Choosing moments to bound the energy of a C₁₄H₁₄ hydrocarbon with one hexagon in the Pariser–Parr–Pople model

The molecule is C₁₄H₁₄, with the SMILES C=CC=C1C=CC(C=C)=C(C=C)C1=C. Its 14 carbons, numbered in that order, have one π orbital each, and the 14 bonds are 1–2–…–9, 10–11–12, 13–14, 4–13, 7–10 and 10–13. The Hamiltonian is H = −Σ tᵢⱼhᵢⱼ + U Σ nᵢ↑nᵢ↓ + Σ Vᵢⱼ(nᵢ − 1)(nⱼ − 1), where hᵢⱼ = Σσ (c†ᵢσ cⱼσ + h.c.) hops along a bond. The hopping tᵢⱼ is 2.2 eV on 2–3, 4–5, 4–13, 6–7, 7–8, 10–11 and 10–13, and 2.6 eV on the other bonds, with U = 11.26 eV. The geometry is idealized as flat, with bonds of 1.4 Å, regular rings, radial bonds from the rings and 120° angles in the chains; 1–2–3–4, 2–3–4–13, 10–7–8–9 and 7–10–11–12 are trans. The last sum has each pair of atoms once. At r Å apart, Vᵢⱼ is Ohno's form U/√(1 + (Ur/14.4)²) rounded to 0.01 eV, which at the shortest distances gives 7.59 eV at 1.40 Å, 5.25 eV at 2.425 Å and 4.68 eV at 2.80 Å.

E₀ is the lowest energy of this finite lattice model with 14 π electrons. Which of 10 families of constraints raise a lower bound on it most cheaply?

Bounds are rounded outwards (lower ones down, upper ones up), and in the table of candidates, shares between 1.5% and 2% are rounded down. Unless stated otherwise, gaps and percentages come from the printed numbers.

The Hückel levels are ±5.566, ±4.265, ±3.507, ±3.084, ±2.600, ±1.723 and ±0.698 eV, so 14 free electrons close a shell below a gap of 1.396 eV, at a total of −42.89 eV. With the interaction, the best determinant found, which breaks spin symmetry with |n↑ − n↓| up to 0.47, gives E₀ ≤ −28.6749 eV, and a matrix-product state of bond dimension 200 gives E₀ ≤ −30.8462 eV. Their difference, 2.1713 eV, serves as the correlation energy.

A ground state makes the matrix ⟨A†B⟩ positive semidefinite for A, B in any list of operators, and has ⟨A†(Σnᵢ − 14)⟩ = 0, so the least ⟨H⟩ under these conditions is a lower bound. The first list has 1, cᵢσ, nᵢ, nᵢ↑nᵢ↓, cᵢ↑cᵢ↓, the spins Sᵢ and their adjoints. Averaging over spin rotations and particle–hole conjugation leaves 427 unknown moments, and the bound is −42.8868 eV, which up to rounding is no better than dropping the interaction. No state has the optimal moments found. They make atom 8 empty, single and double with probabilities p₀ = 0.000, p₁ = 1.000 and p₂ = 0.000, for which Cauchy–Schwarz limits √(⟨h₇₈⟩² + ⟨h₈₉⟩²) to √(8p₁)(√p₀ + √p₂) = 0.00, yet they have √(0.774² + 1.832²) = 1.99.

At atom 4 the equations of motion are
  [c₄↑, H] = −2.6c₃↑ − 2.2c₅↑ − 2.2c₁₃↑ + 11.26n₄↓c₄↑ + φc₄↑,
  [n₄↓c₄↑, H] = 11.26n₄↓c₄↑ + φn₄↓c₄↑ − 2.6(n₄↓c₃↑ − S⁻₄c₃↓ + c†₃↓c₄↑c₄↓) − 2.2(n₄↓c₅↑ − S⁻₄c₅↓ + c†₅↓c₄↑c₄↓) − 2.2(n₄↓c₁₃↑ − S⁻₄c₁₃↓ + c†₁₃↓c₄↑c₄↓),
where φ = 7.59(n₃ − 1) + 7.59(n₅ − 1) + 7.59(n₁₃ − 1) + 5.25(n₂ − 1) + … is the potential of the other atoms.
They suggest some of these 10 candidates, each taken together with adjoints, spin-rotated images and i ↔ j:
- Hubbard operators: nᵢ↓cᵢ↑ on the 14 atoms
- bond hops: c†ᵢσ cⱼσ′ on the 14 bonds
- bond pairs: cᵢσ cⱼσ′ on the 14 bonds
- spin-dressed electrons: Sᶻᵢcⱼ↑ + S⁻ᵢcⱼ↓ on the 14 bonds
- pair-dressed holes: c†ⱼ↓cᵢ↑cᵢ↓ on the 14 bonds
- spin twists: Sᵢ×Sⱼ on the 14 bonds
- assisted hops: Σσ (nᵢ,−σ − ½)c†ᵢσ cⱼσ on the 14 bonds
- distant spin dressings: Sᶻᵢcₖ↑ + S⁻ᵢcₖ↓ on the 18 pairs i, k two bonds apart
- distant pairs: cᵢσ cₖσ′ on the 18 pairs i, k two bonds apart
- two-site density matrices: ρ ⪰ 0 on the 14 bonds

Each round tries every candidate left. The table gives the share of the remaining gap that it closes, and in brackets the moments that it adds. Of those that close at least 2% and a third of the round's largest share, the best per added moment is kept. A row ends when its family is kept. We stop after six rounds. Figures for sets whose bounds aren't printed use unrounded values.

candidate | round 1 | round 2 | round 3 | round 4 | round 5 | round 6
Hubbard operators | 56% (133) | 39% (119)
bond hops | 84% (514) | 78% (514) | 68% (514)
bond pairs | 34% (182) | 8% (182) | 0% (182) | 1.9% (146) | 12% (146)
spin-dressed electrons | 0% (346) | 29% (332) | 17% (500) | 23% (482)
pair-dressed holes | 38% (314) | 16% (314) | 3% (482) | 8% (446) | 26% (774) | 18% (774)
spin twists | 0% (91) | 4% (91) | 0% (91) | 4% (273) | 2% (237) | 3% (237)
assisted hops | 33% (1042) | 19% (1028) | 10% (1028) | 7% (992) | 14% (992) | 10% (992)
distant spin dressings | 0% (500) | 3% (500) | 5% (716) | 11% (716) | 6% (1112) | 6% (1112)
distant pairs | 0% (558) | 1% (558) | 0% (522) | 0% (450) | 0% (450) | 3% (450)
two-site density matrices | 30% (14)

round | added | moments | largest block | seconds for the kept set | E₀ ≥ | gap/correlation energy
1 | two-site density matrices | 441 | 15 | 0.5 | −39.2661 | 388%
2 | Hubbard operators | 560 | 28 | 0.6 | −35.9837 | 237%
3 | bond hops | 1074 | 29 | 1.6 | −32.4912 | 76%
4 | spin-dressed electrons | 1556 | 56 | 3.0 | −32.1102 | 58%
5 | bond pairs | 1702 | 56 | 3.5 | −31.9625 | 51%
6 | pair-dressed holes | 2476 | 84 | 8.4 | −31.7671 | 42%

The spin-dressed electrons work together with the two-site density matrices: they raise the bound by under 0.001 eV in round 1, but by 2.471 eV in round 2. Once the two-site density matrices are in, the gain from bond pairs falls from 4.118 eV to 0.673 eV. Leaving one family out of the final set multiplies its gap by 1.01 (two-site density matrices), 1.06 (Hubbard operators), 4.3 (bond hops), 1.58 (spin-dressed electrons), 1.02 (bond pairs) and 1.21 (pair-dressed holes).

Here are some uncertified moments of the optima found, beside the trial state's. Spin correlations are left out where the energy needn't fix them yet.

moment | round 1 | round 2 | round 6 | trial state
⟨n₁↑n₁↓⟩ | 0.092 | 0.142 | 0.156 | 0.162
⟨n₂↑n₂↓⟩ | 0.092 | 0.189 | 0.184 | 0.184
⟨n₃↑n₃↓⟩ | 0.057 | 0.178 | 0.173 | 0.175
⟨n₄↑n₄↓⟩ | 0.065 | 0.213 | 0.200 | 0.198
⟨n₅↑n₅↓⟩ | 0.079 | 0.199 | 0.185 | 0.187
⟨h₁₂⟩ | 1.543 | 1.638 | 1.677 | 1.742
⟨h₂₃⟩ | 1.209 | 0.976 | 0.826 | 0.718
⟨h₃₄⟩ | 1.260 | 1.379 | 1.420 | 1.497
⟨h₄₅⟩ | 1.077 | 0.932 | 0.860 | 0.743
⟨h₄,₁₃⟩ | 0.857 | 0.790 | 0.765 | 0.683
⟨S₁·S₂⟩ | – | – | −0.410 | −0.432
⟨S₂·S₃⟩ | – | – | −0.126 | −0.087
⟨S₃·S₄⟩ | – | – | −0.301 | −0.326
⟨S₄·S₅⟩ | – | – | −0.122 | −0.084

The mean occupations per one-electron orbital, each rounded on its own, are:

level | round 1 | round 2 | round 6 | trial state
−5.566 | 1.998 | 1.997 | 1.983 | 1.978
−4.265 | 1.998 | 1.992 | 1.972 | 1.964
−3.507 | 1.968 | 1.986 | 1.960 | 1.942
−3.084 | 1.981 | 1.978 | 1.948 | 1.940
−2.600 | 1.997 | 1.972 | 1.942 | 1.940
−1.723 | 1.978 | 1.939 | 1.909 | 1.899
−0.698 | 1.949 | 1.719 | 1.777 | 1.799
0.698 | 0.051 | 0.281 | 0.223 | 0.201
1.723 | 0.022 | 0.061 | 0.091 | 0.101
2.600 | 0.003 | 0.028 | 0.058 | 0.060
3.084 | 0.019 | 0.022 | 0.052 | 0.060
3.507 | 0.032 | 0.013 | 0.040 | 0.058
4.265 | 0.002 | 0.008 | 0.028 | 0.036
5.566 | 0.002 | 0.003 | 0.017 | 0.022

With the multipliers checked in interval arithmetic, the families kept give −31.7671 ≤ E₀ ≤ −30.8462 eV.